Weighted cluster bounds for the t–J model on a chain with four-rings and three sites per cell at n = 5/9

Spin-½ electrons move on an infinite one-dimensional lattice with sites A, B and C in each cell, and the operators c are projected so that no site is doubly occupied. Each cell's bonds, with the far end's cell offset in brackets, are of three types:
  α: A–B
  β: B–C
  γ: A–B(1), B–A(1)
Coordination numbers are 3 for A, 4 for B, and 1 for C.

  H = Σ_bonds [−t T_ij + J(S_i·S_j − (1/4) n_i n_j)],

with T_ij = Σ_σ (c†_iσ c_jσ + h.c.), n_i = n_i↑ + n_i↓ and S_i the spin at i. Here t = 1 and J = 1.5. There are n = 5/9 electrons per site, or 5/3 per cell, and e is the ground-state energy per site. How well do clusters of 2 to 10 sites bound e from below?

Bounds are rounded outwards (lower ones down, upper ones up), and levels are rounded down unless marked “about”. Unless stated otherwise, gaps and percentages come from the printed numbers.

Single bonds. Sharing each site's terms equally among its bonds writes H − μ Σ n_i, with μ = −1.7, as a sum of two-site operators h.
  α, 1 per cell (1 = A, 2 = B): h = −T_12 + 1.5 S_1·S_2 − 0.375 n_1 n_2 + (17/30) n_1 + 0.425 n_2. With N = 0 to 2 electrons the lowest levels are 0, −0.5067 and −61/120.
  β, 1 per cell (1 = B, 2 = C): h = −T_12 + 1.5 S_1·S_2 − 0.375 n_1 n_2 + 0.425 n_1 + 1.7 n_2. The levels are 0, −0.1235 and 0.625.
  γ, 2 per cell (1 = A, 2 = B): the same h as α.
A cell has ⟨Σ n_i⟩ = 5/3, so e ≥ [−0.5084 − 0.1235 + 2 × (−0.5084) − 1.7 × 5/3]/3 ≥ −1.4941.

Upper bounds come from trial states. Uncorrelated sites, filled at random, have energy −25/162. A Fermi sea with one fixed spin direction on each site in a tripled cell (a net spin of 0.06 per site, densities that differ by up to 0.76 on equivalent sites) gives e ≤ −0.7651. Matrix-product states of bond dimension 16, 40 and 100 give e ≤ −0.9917, −1.0078 and −1.0128. A gap is the distance from a lower bound to −1.0128, relative to the energy −25/162 + 1.0128 ≈ 0.8585 gained over the uncorrelated sites.

Anderson's clusters. Averaging a ground state over the lattice's symmetries keeps its energy and gives equivalent terms equal means. So if a cluster operator h has the same total coefficient, for each type of term, as one cell of H − μ Σ n_i, then 3e − (5/3)μ = ⟨h⟩, which is at least the lowest level λ of h over all sectors of particle number and Sᶻ. Each bound has its own best μ, and a cluster's means refer to a mixture of the lowest states of h with the right density. Several clusters (I, II, …) may share h, and then their λ add. In equal sharing, each of them counts once for every symmetric copy that it has per cell. The table gives the lower bound on e when each total is shared equally, and when the shares are optimized. Sites are named by position, so B1 is site B of cell 1.
row | sites | shape | bonds | largest sector | equal weights | optimized | gap | seconds
(a) | A0 B0 C0; A0 B0 A1 | path; path | 1α 1β; 1α 1γ | 6 | −1.4980 | −1.4338 | 49% | <0.1
(b) | A0 B0 C0; A0 B1 C1 | path; path | 1α 1β; 1β 1γ | 6 | −1.4476 | −1.4476 | 51% | <0.1
(c) | A0 B0 C0 A1 | star | 1α 1β 1γ | 12 | −1.3442 | −1.3274 | 37% | <0.1
(d) | A0 B0 C0 A1 B1 | 4-ring, one dangling site | 2α 1β 2γ | 30 | −1.2367 | −1.2264 | 25% | 0.1
(e) | A0 A1 B1 C1 A2 | star | 1α 1β 2γ | 30 | −1.1356 | −1.1356 | 14% | <0.1
(f) | A0 B0 C0 A1 B1 C1 | 4-ring, two dangling sites | 2α 2β 2γ | 90 | −1.2141 | −1.2141 | 23% | <0.1
(g) | A0 B0 A1 B1 C1 A2 | 4-ring, two dangling sites | 2α 1β 3γ | 90 | −1.1654 | −1.1120 | 12% | 0.2
(h) | A0 B0 A1 B1 C1 A2 B2 | two 4-rings, one dangling site | 3α 1β 4γ | 210 | −1.1362 | −1.0979 | 9.9% | 0.3
(i) | A0 B0 C0 A1 B1 C1 A2 B2 | two 4-rings, two dangling sites | 3α 2β 4γ | 560 | −1.1149 | −1.0897 | 9.0% | 0.8
(j) | A0 B0 A1 B1 C1 A2 B2 B3 | two 4-rings, two dangling sites | 3α 1β 5γ | 560 | −1.1383 | −1.0843 | 8.3% | 0.8
(k) | A0 B0 A1 B1 C1 A2 B2 A3 B3 | three 4-rings, one dangling site | 4α 1β 6γ | 1680 | −1.1456 | −1.0836 | 8.2% | 4
(l) | B0 A1 B1 A2 B2 C2 A3 B3 B4 | two 4-rings, three dangling sites | 3α 1β 6γ | 1680 | −1.1531 | −1.0807 | 7.9% | 1
(m) | A0 B0 A1 B1 C1 A2 B2 C2 A3 B3 | three 4-rings, two dangling sites | 4α 2β 6γ | 4200 | −1.1168 | −1.0681 | 6.4% | 7
With equal weights (f), (g), (h), (j), (k), (l) and (m) each lose to some smaller cluster. Optimized, (g) with 6 sites beats every equal-weight row. At equal size, optimized (e) beats (d) and (l) beats (k) despite having fewer bonds.

Number the sites as listed, from 1. Row (a) has bonds α 12, β 23 in I and α 12, γ 23 in II. Its optimized weights, at μ = −1.27, round to
  h on I = −0.51 T_12 − T_23 − 0.05 S_1·S_2 + 1.5 S_2·S_3 + 0.615 n_1 n_2 − 0.375 n_2 n_3 − 0.72 n_1 − 0.63 n_2 + 1.27 n_3.
  h on II = −0.49 T_12 − 2 T_23 + 1.55 S_1·S_2 + 3 S_2·S_3 − 0.99 n_1 n_2 − 0.75 n_2 n_3 + 1.23 n_1 + 0.76 n_3 + 1.9 n_2.
With 0, 1, 2, … electrons the lowest levels are about 0.00, −1.392, −1.389, −0.97 on I; 0.00, −0.793, −0.795, −0.29 on II. The proved minima give e ≥ [−1.3925 − 0.7949 − 1.27 × 5/3]/3 ≥ −1.4347. A separate certificate, not shown, has less rounded coefficients, and its own minima over all particle numbers give −1.4338.

Row (d) has bonds α 12 45, β 23, γ 15 24. Its optimized weights, at μ = −0.97, round to
  h = −0.59 T_12 − 0.41 T_45 − T_23 − 0.31 T_15 − 1.69 T_24 + 0.96 S_1·S_2 + 0.54 S_4·S_5 + 1.5 S_2·S_3 + 0.78 S_1·S_5 + 2.22 S_2·S_4 − 0.545 n_1 n_2 + 0.17 n_4 n_5 − 0.375 n_2 n_3 + 0.83 n_1 n_5 − 1.58 n_2 n_4 − 0.13 n_1 + 1.1 n_4 + 1.62 n_2 − 0.65 n_5 + 0.97 n_3.
The levels are about 0.00, −1.16, −2.064, −2.065, −2.060, −1.27. The proved minimum gives e ≥ [−2.0650 − 0.97 × 5/3]/3 ≥ −1.2273. A separate certificate with less rounded coefficients gives −1.2264.

Row (g) has bonds α 12 34, β 45, γ 14 23 46. Its optimized weights, at μ = −0.42, round to
  h = −0.26 T_12 − 0.74 T_34 − T_45 − 0.8 T_14 − 0.29 T_23 − 0.91 T_46 + 0.22 S_1·S_2 + 1.28 S_3·S_4 + 1.5 S_4·S_5 + 1.46 S_1·S_4 + 0.22 S_2·S_3 + 1.32 S_4·S_6 + 0.025 n_1 n_2 − 0.4 n_3 n_4 − 0.375 n_4 n_5 − 0.14 n_1 n_4 − 0.03 n_2 n_3 − 0.58 n_4 n_6 − 0.11 n_1 + 0.18 n_3 + 0.35 n_6 − 0.06 n_2 + 0.48 n_4 + 0.42 n_5.
The levels are about 0.00, −1.42, −2.47, −2.636, −2.637, −2.636, −2.51. The proved minimum gives e ≥ [−2.6373 − 0.42 × 5/3]/3 ≥ −1.1125. A separate certificate with less rounded coefficients gives −1.1120.

Row (l) has bonds α 23 45 78, β 56, γ 12 25 34 48 57 79. In its certificate, at μ = −0.76, h is the sum over rows of the coefficient times the average of the operators.
operators | equal share | mean at equal shares (uncertified) | optimized coefficient, rounded
T_ij on α bonds, total −1:
  T_23, T_78 | 2/3 | 0.37 | −0.42
  T_45 | 1/3 | 0.12 | −0.58
T_ij on γ bonds, total −2:
  T_12, T_79 | 1/3 | 0.74 | −0.27
  T_25, T_57 | 1/3 | 0.18 | −1.3
  T_34, T_48 | 1/3 | 0.17 | −0.43
S_i·S_j on α bonds, total 1.5:
  S_2·S_3, S_7·S_8 | 2/3 | −0.28 | 0.64
  S_4·S_5 | 1/3 | −0.30 | 0.86
n_i n_j on α bonds, total −0.375:
  n_2 n_3, n_7 n_8 | 2/3 | 0.55 | −0.005
  n_4 n_5 | 1/3 | 0.70 | −0.37
S_i·S_j on γ bonds, total 3:
  S_1·S_2, S_7·S_9 | 1/3 | −0.13 | 0.59
  S_2·S_5, S_5·S_7 | 1/3 | −0.18 | 2.1
  S_3·S_4, S_4·S_8 | 1/3 | −0.31 | 0.31
n_i n_j on γ bonds, total −0.75:
  n_1 n_2, n_7 n_9 | 1/3 | 0.19 | −0.34
  n_2 n_5, n_5 n_7 | 1/3 | 0.56 | −0.1
  n_3 n_4, n_4 n_8 | 1/3 | 0.74 | −0.31
n_i on A, total 0.76:
  n_2, n_7 | 2/3 | 0.71 | 0.37
  n_4 | 1/3 | 0.90 | 0.39
n_i on B, total 0.76:
  n_1, n_9 | 2/5 | 0.45 | 0.27
  n_3, n_8 | 2/5 | 0.83 | 0.16
  n_5 | 1/5 | 0.78 | 0.33
The terms that leave no choice add −T_56 + 1.5 S_5·S_6 − 0.375 n_5 n_6 + 0.76 n_6.
The levels are about 0.00, −1.13, −1.81, −1.90, −1.975, −1.971, −1.976, −1.945, −1.92, −1.54. The proved minimum gives e ≥ [−1.9756 − 0.76 × 5/3]/3 ≥ −1.0808. A separate certificate with less rounded coefficients gives −1.0807. Equal weights let ⟨T_12⟩ exceed ⟨T_34⟩ by 0.57, and the optimum brings both to about 0.41.

Reweighting (l) gains 0.0724, or 52% of its gap at equal weights. By the unrounded bounds of separate runs, reweighting only T_ij gives 66% of that gain, only n_i n_j gives 42%, only n_i gives 32% and only S_i·S_j gives 19%. Reweighting all but T_ij gives 77%, all but n_i n_j gives 99%, all but n_i gives 99% and all but S_i·S_j gives 69%.

The gap 0.0679 of (l) splits among the terms of H by the difference of their uncertified means:
term | coefficient per site | mean in the bound | in the best trial state | part of the gap
T_ij on α bonds | −1/3 | 0.2982 | 0.2531 | 0.015
T_ij on β bonds | −1/3 | 0.6418 | 0.6112 | 0.010
T_ij on γ bonds | −2/3 | 0.4091 | 0.3164 | 0.062
S_i·S_j on α bonds | 0.5 | −0.1530 | −0.2203 | −0.034
n_i n_j on α bonds | −0.125 | 0.4737 | 0.5350 | −0.008
S_i·S_j on β bonds | 0.5 | −0.0768 | −0.0441 | 0.016
n_i n_j on β bonds | −0.125 | 0.1061 | 0.0685 | 0.005
S_i·S_j on γ bonds | 1 | −0.1949 | −0.1784 | 0.017
n_i n_j on γ bonds | −0.25 | 0.4496 | 0.5110 | −0.015

Result: −1.0681 ≤ e ≤ −1.0128, a gap of 6.4%. The lower bound comes from row (m), by a separate certificate that is not shown. The best mean-field energy found, −0.7651, is too high by 0.2477 to 0.3030.